Barta and Temple with polynomials for a quadratic-plus-quartic potential in a disc

(a) A particle in the unit disc, with ψ = 0 on the boundary, has H = −∇² + V with V = 20r⁴ − 4r² (ħ²/2m = 1). E₀ is its lowest energy with angular momentum ℓ = 1. Enclose E₀.
(b) As in (a), with V = 20r⁴ − 30r².

Bounds are rounded outwards (lower ones down, upper ones up), the second level without V is rounded down, and energy variances are rounded up. Gaps and percentages come from the rounded numbers as printed.

(a) Writing ψ = re^(iθ)f(r) makes f a radial function in 4 dimensions, with ∇²f = f″ + 3f′/r and weight r³.

If f > 0 inside, Barta's inequality gives E₀ ≥ inf U, where U = Hf/f.

For f = (1 − r²)(1 − r²/2) = 1 − 3r²/2 + r⁴/2, Hf = 12 − 16r² + 26r⁴ − 32r⁶ + 10r⁸, and
  (2 − r²)(U − 12) = 4r² + 44r⁴ − 20r⁶ = r⁴(44 − 20r²) + 4r² ≥ 0
so E₀ ≥ 12.

Without V the second level of this sector is j² > 49, with j the second zero of the Bessel function of order 1. As
  V + 1/5 = 1/5 − 4r² + 20r⁴ = 20(r² − 1/10)² ≥ 0
H's second level is E₁ ≥ 49 − 1/5 > 48 = ρ. If E₁ ≥ ρ, then (H − E₀)(H − ρ) ≥ 0, so a state of mean energy η < ρ and variance σ² gives Temple's bounds η − σ²/(ρ − η) ≤ E₀ ≤ η.

For f = 1 − 2r² + 4r⁴/3 − r⁶/3, (H − 16)f = −4r² + 68r⁴/3 − 40r⁶ + 28r⁸ − 20r¹⁰/3. Averaging over the normalized measure, ⟨rⁿ⟩ = 4/(n + 4). Then
  ‖f‖² = ⟨1 − 4r² + 20r⁴/3 − 6r⁶ + 28r⁸/9 − 8r¹⁰/9 + r¹²/9⟩ = 1 − 8/3 + 10/3 − 12/5 + 28/27 − 16/63 + 1/36 = 293/3780
  (f, (H − 16)f) = ⟨−4r² + 92r⁴/3 − 272r⁶/3 + 1256r⁸/9 − 1112r¹⁰/9 + 64r¹² − 164r¹⁴/9 + 20r¹⁶/9⟩ = −8/3 + 46/3 − 544/15 + 1256/27 − 2224/63 + 16 − 328/81 + 4/9 = 34/2835
  ‖(H − 16)f‖² = ⟨16r⁴ − 544r⁶/3 + 7504r⁸/9 − 6112r¹⁰/3 + 8768r¹²/3 − 22880r¹⁴/9 + 3952r¹⁶/3 − 1120r¹⁸/3 + 400r²⁰/9⟩ = 8 − 1088/15 + 7504/27 − 12224/21 + 2192/3 − 45760/81 + 3952/15 − 2240/33 + 200/27 = 656/31185
so η = 16 + (34/2835)/(293/3780) = 14200/879 and σ² = (656/31185)/(293/3780) − (136/879)² < 0.248. Thus E₀ ≥ 14200/879 − 0.248/(48 − 14200/879) > 16.1469.

So 16.1469 ≤ E₀ ≤ 16.1548, a gap of 0.053% of the kinetic energy (14.8). Numerically (uncertified) E₀ ≈ 16.14880. On the same scale the lower bounds 12.0000 and 16.1469 miss it by 28% and 0.013%, and the upper by 0.041%.

(b) For f = (1 − r²)(1 − r²/2) = 1 − 3r²/2 + r⁴/2, Hf = 12 − 42r² + 65r⁴ − 45r⁶ + 10r⁸, and
  (2 − r²)(U − 41/7) = 86/7 − 379r²/7 + 70r⁴ − 20r⁶ = (r² − 1/2)²(344/7 − 20r²) + 6r⁴/7 ≥ 0
so E₀ ≥ 41/7 > 5.857.

As
  V + 45/4 = 45/4 − 30r² + 20r⁴ = 20(r² − 3/4)² ≥ 0
H's second level is E₁ ≥ 49 − 45/4 > 37 = ρ.

For f = 1 − 3r²/2 + r⁴/2, (H − 7)f = 5 − 63r²/2 + 123r⁴/2 − 45r⁶ + 10r⁸. Averaging over the normalized measure, ⟨rⁿ⟩ = 4/(n + 4). Then
  ‖f‖² = ⟨1 − 3r² + 13r⁴/4 − 3r⁶/2 + r⁸/4⟩ = 1 − 2 + 13/8 − 3/5 + 1/12 = 13/120
  (f, (H − 7)f) = ⟨5 − 39r² + 445r⁴/4 − 153r⁶ + 433r⁸/4 − 75r¹⁰/2 + 5r¹²⟩ = 5 − 26 + 445/8 − 306/5 + 433/12 − 75/7 + 5/4 = 37/840
  ‖(H − 7)f‖² = ⟨25 − 315r² + 6429r⁴/4 − 8649r⁶/2 + 26869r⁸/4 − 6165r¹⁰ + 3255r¹² − 900r¹⁴ + 100r¹⁶⟩ = 25 − 210 + 6429/8 − 8649/5 + 26869/12 − 12330/7 + 3255/4 − 200 + 20 = 193/840
so η = 7 + (37/840)/(13/120) = 674/91 and σ² = (193/840)/(13/120) − (37/91)² < 1.96. Thus E₀ ≥ 674/91 − 1.96/(37 − 674/91) > 7.340.

So 7.340 ≤ E₀ ≤ 7.407, a gap of 0.45% of the kinetic energy (14.9). Numerically (uncertified) E₀ ≈ 7.3660. On the same scale the lower bounds 5.857 and 7.340 miss it by 10% and 0.17%, and the upper by 0.28%.